A moment bootstrap for the spinless model with two repulsions on the rectangular lattice at n = 1/5

Spinless fermions move on an infinite two-dimensional lattice. The bond vectors, in the lattice basis, are of three types:
  α (chains): (1,0), with t = 1, V = 6
  β (between chains): (0,1), with t = 0.5, V = 3
  γ (farther pairs): (1,1), (1,−1), with t = 0, V = 3
Each site has eight bonds.

  H = Σ_bonds [−t T_ij + V n_i n_j],

with T_ij = c†_i c_j + h.c. and n_i = c†_i c_i. There are n = 1/5 fermions per site, and e is the ground-state energy per site. Which families of operators raise the lower bound on e most?

Bounds on e are rounded outwards (lower ones down, upper ones up), and a tiny safety margin can shift even round values. Gaps and percentages come from the rounded bounds.

For any operators O_a, the matrix ⟨O_a† O_b⟩ is positive semidefinite. The expectation values (moments) of a ground state averaged over the symmetries of H obey this. So the least energy of all symmetric moments that do, and that have the given density, is a lower bound, which a sum of squares certifies. Sites are named by position, so 10 is the site at (1,0). The equation of motion
  [c(11), H] = −[c(01) + c(21)] − 0.5 [c(10) + c(12)] + 3 [n(00) + n(02) + n(10) + n(12) + n(20) + n(22)] c(11) + 6 [n(01) + n(21)] c(11)
suggests which O to try.

Positive density matrices on single bonds, kept throughout, give e ≥ −0.6001. At that optimum the amplitudes g = ⟨c†_i c_j⟩ around a site have Σg² = 4 × 0.200² + 4 × 0.000² ≈ 0.160, about at Pauli's limit ⟨n⟩(1 − ⟨n⟩) = 0.200 × 0.800 ≈ 0.160. Operators are taken from windows: those of radius 0 to 4, counted in bonds, around the site 00 hold 1, 9, 25, 49 and 81 sites. Taking as O every c_i and c†_i in the largest window gives −0.4485. With windows of radius 0, 1, 2, 3 and 4 this bound is −0.6001, −0.5155, −0.4654, −0.4533 and −0.4485.

Upper bounds come from trial states. Uncorrelated sites, filled at random, have energy 0.6. A Hartree–Fock state in a quadrupled cell (densities that differ by up to 0.61 on equivalent sites) gives e ≤ −0.1506. Separate strips holding 13/16 of the bonds, in matrix-product states of bond dimension 120, give e ≤ −0.1818. A gap is the distance from a lower bound to −0.1818, relative to the energy 0.6 + 0.1818 = 0.7818 gained over the uncorrelated sites.

Each round now tries every remaining family and keeps the best. One-site operators fill the window of radius 2, and the others that of radius 1, which has 20 bonds. Here a pair i, j is a bond; l is two bonds from i; ñ_i = n_i − ½. Adjoints are included. The 6-site ρ is the density matrix of the sites 00 01 10 11 20 21. A ground state also has ⟨[H, O]⟩ = 0, which is tried for number-conserving O of low degree whose equation needs no new moments. Each entry is the rise of the rounded lower bound, in percent of the distance 0.2667 from −0.4485 to the upper bound, and 0 stands for anything under 0.05.
family | new moments at first | round 1 | round 2 | round 3
{n_i, c†_i c_j} | 107 | 7.2 | 4.8 | 0
c_i c_j | 34 | 0 | 0 | 0
ñ_i c_j | 294 | 25.5 | kept | kept
ñ_i ñ_j | 25 | 0 | 0 | 0
c†_i c_l | 55 | 0 | 0 | 0
c_i c_l | 39 | 0 | 0 | 0
ñ_i c_l | 409 | 0 | 18.0 | kept
6-site ρ | 138 | 12.2 | 10.2 | 0.4
⟨[H, O]⟩ = 0 | 0 | no equations | no equations | no equations
Once ñ_i c_j is in, the gain from ñ_i c_l grows from 0% to 18.0%. Most of what 6-site ρ offered in round 2 is also supplied by ñ_i c_l. Most of what {n_i, c†_i c_j} offered in round 2 is also supplied by ñ_i c_l.

In the ladder each row adds to those above it. The last columns are some uncertified means at one optimum. Sums and limits use their unrounded values.
added | moments | largest matrix | seconds for this solve alone | lower bound | gap | T_ij on α | n_i n_j on α | T_ij on β | n_i n_j on β | n_i n_j on γ | Σg² | Pauli's limit
bonds only | 7 | 2 | <0.1 | −0.6001 | 54% | 0.400 | 0.000 | 0.400 | 0.000 | 0.000 | 0.160 | 0.160
c_i | 84 | 81 | 0.2 | −0.4485 | 34% | 0.331 | 0.000 | 0.234 | 0.000 | 0.000 | 0.116 | 0.160
ñ_i c_j | 378 | 121 | 0.9 | −0.3805 | 25% | 0.297 | 0.001 | 0.201 | 0.002 | 0.001 | 0.081 | 0.160
ñ_i c_l | 777 | 153 | 3 | −0.3324 | 19% | 0.272 | 0.002 | 0.186 | 0.003 | 0.002 | 0.066 | 0.160
6-site ρ | 869 | 153 | 3 | −0.3314 | 19% | 0.272 | 0.002 | 0.185 | 0.003 | 0.002 | 0.065 | 0.160
all the others at once | 1006 | 153 | 3 | −0.3274 | 19% | 0.270 | 0.002 | 0.185 | 0.003 | 0.003 | 0.065 | 0.160

From the bound −0.3314 after round 3, leaving out ñ_i c_j costs 0.0743; c_i costs 0.0463; ñ_i c_l costs 0.0220; 6-site ρ costs 0.0010.

The gap 0.1456 of the best bound splits among the terms of H by the difference of their uncertified means:
term | coefficient per site | mean in the bound | in the best trial state | part of the gap
T_ij on α bonds | −1 | 0.27028 | 0.25013 | 0.020
n_i n_j on α bonds | 6 | 0.00177 | 0.00354 | 0.011
T_ij on β bonds | −0.5 | 0.18461 | 0.18404 | 0.0003
n_i n_j on β bonds | 3 | 0.00294 | 0.01448 | 0.035
n_i n_j on γ bonds | 6 | 0.00263 | 0.01593 | 0.080

Result: −0.3274 ≤ e ≤ −0.1818, a gap of 19%. The best mean-field energy found, −0.1506, is too high by 0.0312 to 0.1768.